The size of the ground state of the field of an exponential charge, from energies alone

In the continuum in three dimensions, H = −½∇² + V(r) in atomic units, with V(r) = −1/r + (1/r + 0.25)e^(−0.5r). Without its wavefunction, bound the ground state's kinetic energy ⟨T⟩, ⟨r²⟩, ⟨1/r⟩, the density at the origin, and the polarizability α, defined by the second-order shift −½αF² under a potential Fz. Each gap is relative to the middle of its interval.

Bounds are rounded outwards (lower ones down, upper ones up), and the least transition energy Δ is rounded down. Gaps and other percentages come from the printed numbers.

Validated node counts give −0.1299733 < E < −0.12997329 for the ground state, and put the lowest p level above −0.08118376. So every dipole transition costs at least Δ = 0.0487895. The Thomas–Reiche–Kuhn sum Σ(Eₙ − E)|⟨n|z|0⟩|² = 0.5 then gives ⟨r²⟩ ≤ 1.5/Δ ≤ 30.745 and ⟨T⟩ ≥ 3Δ/4 ≥ 0.036592 (Bertlmann–Martin).

For any f, the ground-state energy E(δ) of H + δf is concave in δ, with slope ⟨f⟩ at 0. So ⟨f⟩ lies between (E(δ) − E)/δ and (E − E(−δ))/δ, which need only lower bounds on E(±δ) and the upper bound on E. A numerical wavefunction was used to choose the size of δ, but any δ gives valid bounds.

For f = T, which changes the mass:
δ | E(δ) above | lower | E(−δ) above | upper | gap
0.1 | −0.126219 | 0.0375 | −0.134062 | 0.0409 | 8.7%
0.02 | −0.12919744 | 0.03879 | −0.13076246 | 0.03946 | 1.7%
0.004 | −0.12981708 | 0.03905 | −0.13013005 | 0.03919 | 0.36%

For f = r², H − δf is unbounded below, which gives no upper bound:
δ | E(δ) above | lower
0.0002 | −0.124391 | 27.9
0.00004 | −0.12879844 | 29.37
0.000008 | −0.12973552 | 29.721

For f = 1/r:
δ | E(δ) above | lower | E(−δ) above | upper | gap
0.02 | −0.1246877 | 0.2642 | −0.1354304 | 0.2729 | 3.2%
0.004 | −0.12890265 | 0.2676 | −0.13105080 | 0.2694 | 0.67%
0.0008 | −0.12975862 | 0.26833 | −0.13018825 | 0.26870 | 0.14%

For f = V′ = 1/r² − 0.125(8 + 4r + r²)e^(−0.5r)/r²:
δ | E(δ) above | lower | E(−δ) above | upper | gap
0.1 | −0.12823826 | 0.017350 | −0.13171154 | 0.017383 | 0.19%
0.02 | −0.12962603 | 0.0173630 | −0.13032069 | 0.0173700 | 0.040%
0.004 | −0.12990383 | 0.0173650 | −0.13004277 | 0.0173700 | 0.029%

From ⟨T⟩ ≤ 0.03919, Heisenberg's inequality gives ⟨r²⟩ ≥ 1.125/⟨T⟩ ≥ 28.706, and its Coulomb version gives ⟨1/r⟩ ≤ √(⟨T⟩/0.5) ≤ 0.27997. The first is exact for a Gaussian and the second for an exponential. At the uncertified true values, ⟨T⟩ ≈ 0.039122, ⟨r²⟩ ≈ 29.815 and ⟨1/r⟩ ≈ 0.26852, these two inequalities miss by 3.6% and 4.2%, while the sum rule misses ⟨r²⟩ by 3.1% and ⟨T⟩ by 6.5%.

Altogether 29.721 ≤ ⟨r²⟩ ≤ 30.745. Since α = 2Σ|⟨n|z|0⟩|²/(Eₙ − E), Cauchy–Schwarz with the sum rule gives α ≥ ⟨r²⟩²/2.25 ≥ 392 (Kirkwood), and replacing each denominator by Δ gives α ≤ 2⟨r²⟩/(3Δ) ≤ 421. By Schwinger's identity, |ψ(0)|² = ⟨V′⟩/(2π) is between 0.00276372 and 0.00276453.

The same steps for other parameters, each with its own small δ:
- V = −1/r + (1/r + 0.02)e^(−0.04r) has Δ = 0.0020403 and 0.001530 ≤ ⟨T⟩ ≤ 0.001549, so 726.2 ≤ ⟨r²⟩ ≤ 735.2, which miss the uncertified 732.23 by 0.82% and 0.41%. Concavity gives ⟨r²⟩ ≥ 731.1, so 237558 ≤ α ≤ 240227.
- V = −1/r + (1/r + 0.1)e^(−0.2r) has Δ = 0.016674 and 0.01250 ≤ ⟨T⟩ ≤ 0.01294, so 86.93 ≤ ⟨r²⟩ ≤ 89.97, which miss the uncertified 88.731 by 2.0% and 1.4%. Concavity gives ⟨r²⟩ ≥ 88.51, so 3481 ≤ α ≤ 3598.
- V = −1/r + (1/r + 1)e^(−2r) has Δ = 0.17348 and 0.1301 ≤ ⟨T⟩ ≤ 0.1604, so 7.013 ≤ ⟨r²⟩ ≤ 8.647, which miss the uncertified 7.7600 by 9.6% and 11%. Concavity gives ⟨r²⟩ ≥ 7.733, so 26.5 ≤ α ≤ 33.3.
- V = −1/r + (1/r + 3)e^(−6r) has Δ = 0.29691 and 0.2226 ≤ ⟨T⟩ ≤ 0.3327, so 3.381 ≤ ⟨r²⟩ ≤ 5.053, which miss the uncertified 4.0877 by 17% and 24%. Concavity gives ⟨r²⟩ ≥ 4.061, so 7.32 ≤ α ≤ 11.4.